The ground-state spin of Mn₁₄ as a triakis octahedron

Sites 1, 3, 5, 7, 9, 11, 13, 14 are Mn³⁺ (s = 2); sites 2, 4, 6, 8, 10, 12 are Mn⁴⁺ (s = 3/2). H = Σ J Sᵢ·Sⱼ over 36 bonds (model values, cm⁻¹):
J = 30 on 1–4, 1–12, 2–3, 2–6, 2–8, 2–14, 3–6, 4–5, 4–10, 4–12, 5–10, 6–8, 6–9, 8–9, 8–14, 10–11, 10–12, 11–12
J = 20 on 1–2, 2–7, 3–4, 4–13, 5–6, 6–7, 7–8, 8–11, 9–10, 10–13, 12–13, 12–14
J = −20 on 2–4, 2–12, 4–6, 6–10, 8–10, 8–12
Without diagonalizing, which total spin from 0 to 25 has the least energy E(S)? M is the total Sᶻ.

Bounds are rounded outwards (lower ones down, upper ones up). Differences and the percentage come from the printed bounds.

Lieb–Mattis fails on the loop 1–4–12–1, with its 3 antiferromagnetic bonds. A best collinear state turns 2, 4, 6, 8, 10, 12 down and frustrates 2–6, 2–8, 4–10, 4–12, 6–8, 10–12, for an energy −2475 + 2×405 = −1665 and |M| = 7.

S(A) sums the spins on the sites A, and a ⊗ b → c gives the sizes of two spins and of their sum. In a coupled state Sᵢ acts as gᵢS(A) (projection theorem), with g = 1 at first. Joining A to B adds the energy K times the product S(A)·S(B), where K = Σ J gᵢgⱼ over the bonds between them:
  Align S(1,11,13,14) to 8: g = 1/4.
  Align S(2,4,8,10) to 6: g = 1/4, inner bonds −2×20×2.25 + 2×30×2.25 = 45.
  Align S(3,5,7,9) to 8: g = 1/4.
  S(3,5,7,9) with S₆, 8 ⊗ 3/2 → 13/2: product (48.75 − 72 − 3.75)/2 = −13.5, K = 2×30×(1/4) + 2×20×(1/4) = 25, energy −337.5; g scales by (72 − 13.5)/48.75 = 6/5 and −1/5.
  S(1,11,13,14) with S₁₂, 8 ⊗ 3/2 → 13/2: product (48.75 − 72 − 3.75)/2 = −13.5, K = 2×30×(1/4) + 2×20×(1/4) = 25, energy −337.5; g scales by (72 − 13.5)/48.75 = 6/5 and −1/5.
  S(1,11,12,13,14) with S(3,5,6,7,9), 13/2 ⊗ 13/2 → 13: product (182 − 48.75 − 48.75)/2 = 42.25, K = 0, energy 0; g scales by 1/2 and 1/2.
  S(1,3,5,6,7,9,11,12,13,14) with S(2,4,8,10), 13 ⊗ 6 → 7: product (56 − 182 − 42)/2 = −84, K = 8×20×(3/20)×(1/4) + 8×30×(3/20)×(1/4) + 4×30×(−1/10)×(1/4) − 4×20×(−1/10)×(1/4) = 14, energy −1176.
So min E ≤ 45 − 2×337.5 − 1176 = −1806, with S = 7. A matrix-product state certifies E(7) ≤ −1885.6. Any sector with a lower bound above that is out.

Split H − 187.5M into solvable pieces and their symmetry images, whose minima add up to a lower bound. M′ is a piece's own M:
  −20 S₂·S₄ is least at 3/2 ⊗ 3/2 → 3: 20×(−2.25) = −45; likewise S₂·S₁₂, S₄·S₆, S₆·S₁₀, S₈·S₁₀ and S₈·S₁₂
  4 S₂·S(1,3) − 14M′ is least at 3/2 ⊗ 4 → 5/2: 4×(−7.5) − 14×(5/2) = −65 [12 images]
  8 S₂·S(1,7) − 31.5M′ is least at 3/2 ⊗ 4 → 7/2: 8×(−4) − 31.5×(7/2) = −142.25; likewise S₄·S(3,13), S₆·S(5,7), S₈·S(7,11), S₁₀·S(9,13) and S₁₂·S(13,14)
  2 S₂·S(1,3,7) − 11M′ is least at 3/2 ⊗ 6 → 9/2: 2×(−10.5) − 11×(9/2) = −70.5 [12 images]
  S₂·S(3,7,14) − 5.5M′ is least at 3/2 ⊗ 6 → 9/2: −10.5 − 5.5×(9/2) = −35.25 [6 images]
  11.5 S(1,4,12)² − 45M′ is least at spin 1: 11.5×2 − 45×1 = −22; likewise S(2,3,6)², S(2,8,14)², S(4,5,10)², S(6,8,9)² and S(10,11,12)²
  3.5 S(2,6,7,8)² − 10.5M′ is least at spin 1/2: 3.5×0.75 − 10.5×(1/2) = −2.625; likewise S(4,10,12,13)²
Bonds in several pieces get their full J: 8 + 2×4 + 2×2 = 20 on 1–2; 23 + 4 + 2 + 1 = 30 on 1–4; 23 + 7 = 30 on 2–6; 8 + 7 + 2×2 + 1 = 20 on 2–7 (and bonds equivalent by symmetry). The pieces' fields total 45 + 31.5 + 4×14 + 4×11 + 2×5.5 = 187.5 on 1, 3, 5, 9, 11, 14; 2×45 + 31.5 + 2×14 + 2×11 + 10.5 + 5.5 = 187.5 on 2, 4, 6, 8, 10, 12; 3×31.5 + 6×11 + 10.5 + 3×5.5 = 187.5 on 7, 13. Subtract the squares' s(s+1) terms, 1052.25. The sum is −6×45 − 12×65 − 6×142.25 − 12×70.5 − 6×35.25 − 6×22 − 2×2.625 − 1052.25 = −4150.5, so at M = S, E(S) ≥ −4150.5 + 187.5S. That reaches −1885.6 at S ≈ 12.08, and excludes S ≥ 13.

A moment bound minimizes ⟨H⟩ requiring only ⟨O†O⟩ ≥ 0 for spin polynomials O of a given degree, and that S² acts as S(S+1) in the moments used. Optimality adds two facts about a sector's lowest state: ⟨[H, Sᵢ·Sⱼ×Sₖ]⟩ = 0, and ⟨[O, [H, O]]⟩ ≥ 0 for O = Σ c Sᵢ·Sⱼ. Certified bounds on E(S) (costs are for S = 7), with a dash where one wasn't run:
S | multiplets | degree 1 (15 moments, <0.1 s) ≥ | degree 2 (444, 0.5 s) ≥ | + optimality (444, 0.8 s) ≥ | trial ≤
0 | 2,607,252 | −2027.2 | −1537.1 | – | –
1 | 7,521,836 | −2074.9 | −1560.8 | – | –
2 | 1.2×10⁷ | −2139.7 | −1599.1 | – | –
3 | 1.4×10⁷ | −2215.0 | −1646.9 | – | –
4 | 1.6×10⁷ | −2297.6 | −1701.5 | – | –
5 | 1.6×10⁷ | −2385.6 | −1761.5 | – | –
6 | 1.5×10⁷ | −2477.8 | −1825.5 | −1823.9 | −1812.7
7 | 1.3×10⁷ | −2573.2 | −1892.0 | −1891.3 | −1885.6
8 | 1.1×10⁷ | −2592.1 | −1837.5 | −1832.7 | −1804.1
9 | 8,101,160 | −2520.6 | −1755.7 | – | –
10 | 5,896,120 | −2430.7 | −1654.0 | – | –
11 | 4,049,280 | −2323.1 | −1533.4 | – | –
12 | 2,621,500 | −2198.3 | −1394.8 | – | –
The spins not listed are already excluded.

Degree 1 removes none; degree 2 removes S = 0 to 6 and 8 to 12. E(7) is enclosed to 5.7 cm⁻¹ (0.30% of 1885.6). So the ground state has S = 7, as the collinear state suggests. The lowest level of another spin lies between −1832.7 + 1885.6 = 52.9 and −1812.7 + 1891.3 = 78.6 cm⁻¹ higher.

Uncertified mean ⟨Sᶻᵢ⟩ at M = S = 7 in the last relaxation (trial state in brackets): 1.75 (1.77) on {1,3,5,9,11,14}, −1.22 (−1.23) on {2,4,6,8,10,12}, 1.89 (1.88) on {7,13}. Over all sites they add up to M, apart from rounding.